Density-matrix conditions for a nine-site piece of the triangular lattice in the attractive Hubbard model

The sites, with one orbital each, lie on a triangular grid:

   1
 2   3   4   5
       6   7   8
         9

The 14 nearest-neighbour bonds are 1–2–3–4–5, 6–7–8, 1–3, 3–6, 4–6, 4–7, 5–7, 5–8, 6–9 and 7–9. The Hamiltonian is H = −t Σ hᵢⱼ + U Σ nᵢ↑nᵢ↓, where hᵢⱼ = Σσ (c†ᵢσ cⱼσ + h.c.) hops along a bond. Here t = 1 and U = −2, so energies are in units of t.

We bound E₀, the lowest energy of this finite lattice model with eight electrons and any spin, by minimizing ⟨H⟩ under conditions that every two-electron density matrix obeys. The dual solutions are verified in interval arithmetic.

Bounds are rounded outwards (lower ones down, upper ones up, after a tiny safety margin that can shift even round values). Gaps, gains and their percentages come from the printed numbers.

The one-electron levels are −3.513, −2.045, −1, −0.302, 0.789, 1, 1.386, 1.686 and 2, so eight free electrons close a shell below a gap of 1.091. The best determinant found gives E₀ ≤ −17.4251 and a Lanczos vector of spin 0 over 15,876 determinants gives E₀ ≤ −17.9037, a correlation energy of 0.4786.

Averaged over spin rotations and the symmetry (1↔2), the one- and two-electron density matrices have 1218 distinct entries, which fix ⟨H⟩ and are tied by ⟨Σnᵢ⟩ = 8 and ⟨c†c(Σnᵢ − 8)⟩ = 0. Condition D asks for ⟨A†A⟩ ≥ 0 for every combination A of products cc, which gives blocks of 45 singlet and 36 triplet pairs. Alone, it lets all 28 electron pairs take the ground state of two electrons with the one-body terms divided by 7. That energy is at least −2.1832 for a singlet and −0.7941 for a triplet, so E₀ ≥ 28×(−2.1832) = −61.1296. This puts 4.19 electrons in one orbital.

Q does the same for c†c†, and G for c†c less a constant, with 81 charge and 81 spin operators. T1 and T2 ask for ⟨A†A + AA†⟩ ≥ 0 with A made of ccc or of c†cc, in which three-electron terms cancel. Here their terms lie on at most two sites or on one of the 23 connected triples. Symmetry splits the blocks further.

conditions | largest block | seconds | E₀ ≥ | gap/correlation energy
DQ | 37 | 1.2 | −57.338 | 8240%
DG | 65 | 2.0 | −18.063 | 33%
DQG | 65 | 1.8 | −18.0293 | 26%
DQG + T1 | 98 | 2.9 | −17.9974 | 20%
DQG + T2 terms within a bond | 83 | 2.4 | −18.0286 | 26%
DQG + T2 terms on any two sites | 179 | 3.5 | −17.9839 | 17%
DQG + T1 + T2 | 302 | 14 | −17.9377 | 7.1%

The optima found violate the missing conditions by these lowest eigenvalues, for A with a unit vector of coefficients over distinct products of spin orbitals.

optimum | Q (singlet, triplet) | G (charge, spin) | T1 (spin ½, 3/2) | T2 (spin ½, 3/2)
D | −1.8, −1.8 | −7.3, −13 | −2.4, −2.3 | −12, −13
DQ | imposed | −3.0, −3.0 | −0.49, −0.40 | −3.0, −3.0
DG | −0.017, −0.0019 | imposed | −0.014, −0.0036 | −0.021, −0.012
DQG | imposed | imposed | −0.012, −0.0033 | −0.018, −0.012
DQG + T1 | imposed | imposed | imposed | −0.011, −0.0062

A most violated T2 operator at the DQG optimum has 1%, 68% and 31% of its weight on one, two and three sites. Of the 0.0916 that T1 and T2 gain together, T1 alone brings 35% and T2 within bonds 1%. Taking one block out of DQG lowers its unrounded bound by 39.126 for G's spin block, 0.032 for Q's singlets, 0.026 for G's charge block, 0.013 for D's singlets and 0.004 for D's triplets, and by under 0.001 for Q's triplets. Some of the uncertified optimal moments compare with the symmetry-averaged trial state's as follows.

moment | DQ | DQG | all five | trial state
⟨n₁⟩ | 0.958 | 0.797 | 0.798 | 0.799
⟨n₃⟩ | 0.841 | 0.798 | 0.790 | 0.782
⟨n₄⟩ | 0.849 | 1.090 | 1.101 | 1.112
⟨n₅⟩ | 0.896 | 0.804 | 0.793 | 0.788
⟨n₆⟩ | 0.839 | 0.776 | 0.769 | 0.764
⟨n₁↑n₁↓⟩ | 3.348 | 0.234 | 0.231 | 0.230
⟨n₃↑n₃↓⟩ | 2.919 | 0.222 | 0.202 | 0.194
⟨n₄↑n₄↓⟩ | 2.943 | 0.370 | 0.364 | 0.364
⟨n₅↑n₅↓⟩ | 3.120 | 0.231 | 0.216 | 0.210
⟨n₆↑n₆↓⟩ | 2.912 | 0.215 | 0.199 | 0.191
⟨h₁₂⟩ | 0.017 | 1.468 | 1.479 | 1.490
⟨h₁₃⟩ | 0.102 | 0.940 | 0.942 | 0.944
⟨h₃₄⟩ | 0.153 | 0.973 | 0.989 | 0.993
⟨h₃₆⟩ | 0.176 | 0.713 | 0.719 | 0.711
⟨h₄₅⟩ | 0.162 | 0.803 | 0.794 | 0.783
⟨S₁·S₂⟩ | −0.00007 | −0.147 | −0.150 | −0.153
⟨S₁·S₃⟩ | −0.004 | −0.067 | −0.072 | −0.074
⟨S₃·S₄⟩ | −0.009 | −0.067 | −0.073 | −0.075
⟨S₃·S₆⟩ | −0.012 | −0.038 | −0.044 | −0.043
natural occupation 3 | 1.000 | 1.934 | 1.939 | 1.946
natural occupation 4 | 1.000 | 1.885 | 1.891 | 1.909
natural occupation 5 | 0.951 | 0.083 | 0.084 | 0.071
natural occupation 6 | 0.949 | 0.062 | 0.059 | 0.054

As the electron number N varies, the first three rungs give these lower bounds.

N | best determinant | trial spin | E₀ ≤ | DQ | DG | DQG | last gap/correlation energy
4 | −12.165 | 0 | −12.379 | −15.982 | −12.397 | −12.392 | 6.1%
5 | −13.483 | 1/2 | −13.740 | −23.381 | −13.899 | −13.881 | 55%
6 | −15.208 | 0 | −15.626 | −32.824 | −15.699 | −15.688 | 15%
7 | −16.087 | 1/2 | −16.500 | −44.200 | −16.834 | −16.785 | 69%
8 | −17.4251 | 0 | −17.9037 | −57.338 | −18.063 | −18.0293 | 26%
9 | −17.589 | 1/2 | −18.004 | −72.001 | −18.555 | −18.409 | 98%
10 | −18.188 | 0 | −18.662 | −59.992 | −18.954 | −18.812 | 32%